Classical Heisenberg spins on the checkerboard lattice, with J₁, J₂, J₂′, J₃ and J₄

The infinite checkerboard lattice consists of the integer points (x, y) with x + y odd, with metric R² = x² + y². Only symmetries that also keep the grid of points with x and y both even count. Each site has a classical unit vector S in three dimensions, and H = Σ J Sᵢ·Sⱼ, counting each pair once, with couplings labelled by symmetry class.

class | R² | example | pairs per site
1 | 2 | (1,0) to (0,1) | 2
2 | 4 | (−1,0) to (1,0) | 1
2′ | 4 | (0,1) to (2,1) | 1
3 | 8 | (−1,0) to (1,2) | 2
4 | 10 | (3,0) to (0,1) | 4

Bound the ground-state energy per site, E₀, for (J₁, J₂, J₂′, J₃, J₄) = (10, 4, 1, 7, 3), (−6, 4, 2, −4, 3), (6, 1, 2, −1, −1) and (−6, 5, −6, 6, 3).

Upper bounds given as decimals are rounded up. Gaps come from the printed bounds.

The Luttinger–Tisza method relaxes |S| = 1 on every site to ⟨|S|²⟩ = 1 on average. The energy is then a quadratic form in Fourier modes, so E₀ ≥ min λ(k), where λ is the lowest eigenvalue of Λ = ½ Σ J e^(ik·r), summed over the separations r from one sublattice to another. Here k·r = ux + vy, and the sublattices are those of (0,1) and (1,0). The nonzero upper entries are
Λ₁₁ = J₂ cos 2v + J₂′ cos 2u + 2J₃ cos 2u cos 2v
Λ₁₂ = 2J₁ cos u cos v + 2J₄(cos 3u cos v + cos u cos 3v)
Λ₂₂ = J₂ cos 2u + J₂′ cos 2v + 2J₃ cos 2u cos 2v

Symmetric points of the zone, with some exact eigenvalues, are:
k₁ = (0°, 0°): J₂ + J₂′ + 2J₃ − 2J₁ − 4J₄, 2J₁ + J₂ + J₂′ + 2J₃ + 4J₄
k₂ = (90°, 0°): J₂ − J₂′ − 2J₃, J₂′ − J₂ − 2J₃
k₃ = (90°, 90°): 2J₃ − J₂ − J₂′ (×2)

For (10, 4, 1, 7, 3), in terms of each class's mean C = ⟨Sᵢ·Sⱼ⟩, the energy per site is E = 20C₁ + 4C₂ + C₂′ + 14C₃ + 12C₄ ≥ −51. A squared sum of the spins a, b, c, … of a cluster is never negative, and averaging it over the cluster's symmetry images constrains these means. Brackets give the classes of its pairs.
On the 4-site cluster a (2,−1), b (−1,0), c (0,1), d (1,2) [bc, cd in class 1; ac, bd in 3; ab, ad in 4], ⟨|a + b + c + d|²⟩ = 4 + 4C₁ + 4C₃ + 4C₄, so L₁ = 1 + C₁ + C₃ + C₄ ≥ 0.
On the 5-site cluster a (0,−1), b (−1,0), c (1,0), d (0,1), e (2,1) [ab, ac, bd, cd, ce in 1; ad, bc in 2; de in 2′; ae in 3; be in 4], ⟨|2a + b + c + d + e|²⟩ = 8 + 14C₁ + 6C₂ + 2C₂′ + 4C₃ + 2C₄, so L₂ = 4 + 7C₁ + 3C₂ + C₂′ + 2C₃ + C₄ ≥ 0. So E + 17 = (32/3)L₁ + (4/3)L₂ + (1/3)(1 − C₂′) + (2/3)(1 + C₃) ≥ 0.
In floating point, λ = −13, −17, 9 at the symmetric points. The least found is −17, at k₂.
Coplanar spins at azimuth k·r + φ on the site at r (one φ for each sublattice), with k = (81.7°, 0°), φ = (0°, 180°), all at polar angle 90° (as whenever none is given), have C = (−0.144356, 0.020839, 0.020839, −0.958323, 0.138340) and E ≤ −14.5393. Coplanar spins with periods (4,0), (0,4), pointing along [−1,0,0] at (1,0), (1,2); [0,1,0] at (0,1), (2,1); [1,0,0] at (3,0), (3,2); [0,−1,0] at (0,3), (2,3), have C = (0, −1, 1, −1, 0) and E = −17. So E₀ = −17. Relative to the size of the upper bound, the gaps were 200% (bonds) and 0 (squares). The lower bound used only ⟨|S|²⟩ = 1, so it holds for every mode. The uniform mode has eigenvalue 51, so at magnetization M, E ≥ −17 + 68M², and a field h ≥ 136, which adds −hM, saturates the spins.

For (−6, 4, 2, −4, 3), E = −12C₁ + 4C₂ + 2C₂′ − 8C₃ + 12C₄ ≥ −38.
On the rectangle a (0,−1), b (−1,0), c (2,1), d (1,2) [ab, cd in 1; ac, bd in 3; ad, bc in 4], ⟨|b + c − a − d|²⟩ = 4 − 4C₁ − 4C₃ + 4C₄, so L₃ = 1 − C₁ − C₃ + C₄ ≥ 0.
On the square a (0,−1), b (−1,0), c (1,0), d (0,1) [ab, ac, bd, cd in 1; ad, bc in 2], ⟨|b + c − a − d|²⟩ = 4 − 8C₁ + 4C₂, so L₄ = 1 − 2C₁ + C₂ ≥ 0.
On the square a (1,0), b (0,1), c (2,1), d (1,2) [ab, ac, bd, cd in 1; ad, bc in 2′], ⟨|a − b − c + d|²⟩ = 4 − 8C₁ + 4C₂′, so L₅ = 1 − 2C₁ + C₂′ ≥ 0.
On a (0,−1), b (1,0), c (3,0), d (0,1) [ab, bd in 1; ad, bc in 2; ac, cd in 4], L₆ = ⟨|2a + b + 2c + 2d|²⟩ = 13 + 8C₁ + 12C₂ + 16C₄ ≥ 0. So E + 57/4 = 8L₃ + L₄ + 2L₅ + (1/4)L₆ ≥ 0.
Here λ = −2, 6, −14 at the symmetric points. The least found is −57/4, at k = (69.3°, 69.3°).
Coplanar spins with k = (69.3°, 69.3°), φ = (0°, 0°) have C = (0.12494, −0.75011, −0.75011, 0.56267, −0.31239) and E ≤ −14.2499. So −57/4 ≤ E₀ ≤ −14.2499. The gaps were 167% (bonds) and 0.00070% (squares, at the level of rounding).

For (6, 1, 2, −1, −1), E = 12C₁ + C₂ + 2C₂′ − 2C₃ − 4C₄ ≥ −21.
On the sites of L₅, ⟨|a + b + c + d|²⟩ = 4 + 8C₁ + 4C₂′, so L₇ = 1 + 2C₁ + C₂′ ≥ 0.
On the sites of L₄, ⟨|a + b + c + d|²⟩ = 4 + 8C₁ + 4C₂, so L₈ = 1 + 2C₁ + C₂ ≥ 0.
On the sites of L₃, ⟨|a + b − c − d|²⟩ = 4 + 4C₁ − 4C₃ − 4C₄, so L₉ = 1 + C₁ − C₃ − C₄ ≥ 0.
On a (1,0), b (−2,1), c (0,1), d (1,2) [ac, cd in 1; ad, bc in 2′; ab, bd in 4], L₁₀ = ⟨|2a − 2b + 3c + 2d|²⟩ = 21 + 24C₁ − 4C₂′ − 16C₄ ≥ 0. So E + 65/8 = (5/2)L₇ + L₈ + 2L₉ + (1/8)L₁₀ ≥ 0.
Here λ = −7, 1, −5 at the symmetric points. The least found is −65/8, at k = (37.8°, 37.8°).
Coplanar spins with k = (37.8°, 37.8°), φ = (0°, 180°) have C = (−0.62434, 0.24869, 0.24869, 0.06185, 0.31381) and E ≤ −8.1249. So −65/8 ≤ E₀ ≤ −8.1249. The gaps were 158% (bonds) and 0.0012% (squares, at the level of rounding).

For (−6, 5, −6, 6, 3), E = −12C₁ + 5C₂ − 6C₂′ + 12C₃ + 12C₄ ≥ −47.
On a (−1,0), b (0,1), c (2,1), d (1,2) [ab, bd, cd in 1; bc in 2′; ad in 3; ac in 4], ⟨|a − b + c + d|²⟩ = 4 − 2C₁ − 2C₂′ + 2C₃ + 2C₄, so L₁₁ = 2 − C₁ − C₂′ + C₃ + C₄ ≥ 0.
On a (−1,0), b (1,0), c (2,1), d (0,3) [bc in 1; ab in 2; cd in 3; ac, ad, bd in 4], ⟨|a + b + 2c + 2d|²⟩ = 10 + 4C₁ + 2C₂ + 8C₃ + 12C₄, so L₁₂ = 5 + 2C₁ + C₂ + 4C₃ + 6C₄ ≥ 0. So E + 23 = 4L₄ + 6L₁₁ + L₁₂ + 2(1 + C₃) ≥ 0.
Here λ = 11, −23, 13 at the symmetric points. The least found is −23, at k₂.
Coplanar spins with k = (70.1°, 0°), φ = (0°, 0°) have C = (0.34038, 0.11586, 0.11586, −0.76828, −0.26151) and E ≤ −16.5579. Coplanar spins with periods (4,0), (0,4), pointing along [0,0,−1] at (1,0), (1,2); [−1,0,0] at (0,1), (2,1); [0,0,1] at (3,0), (3,2); [1,0,0] at (0,3), (2,3), have C = (0, −1, 1, −1, 0) and E = −23. So E₀ = −23. The gaps were 104% (bonds) and 0 (squares).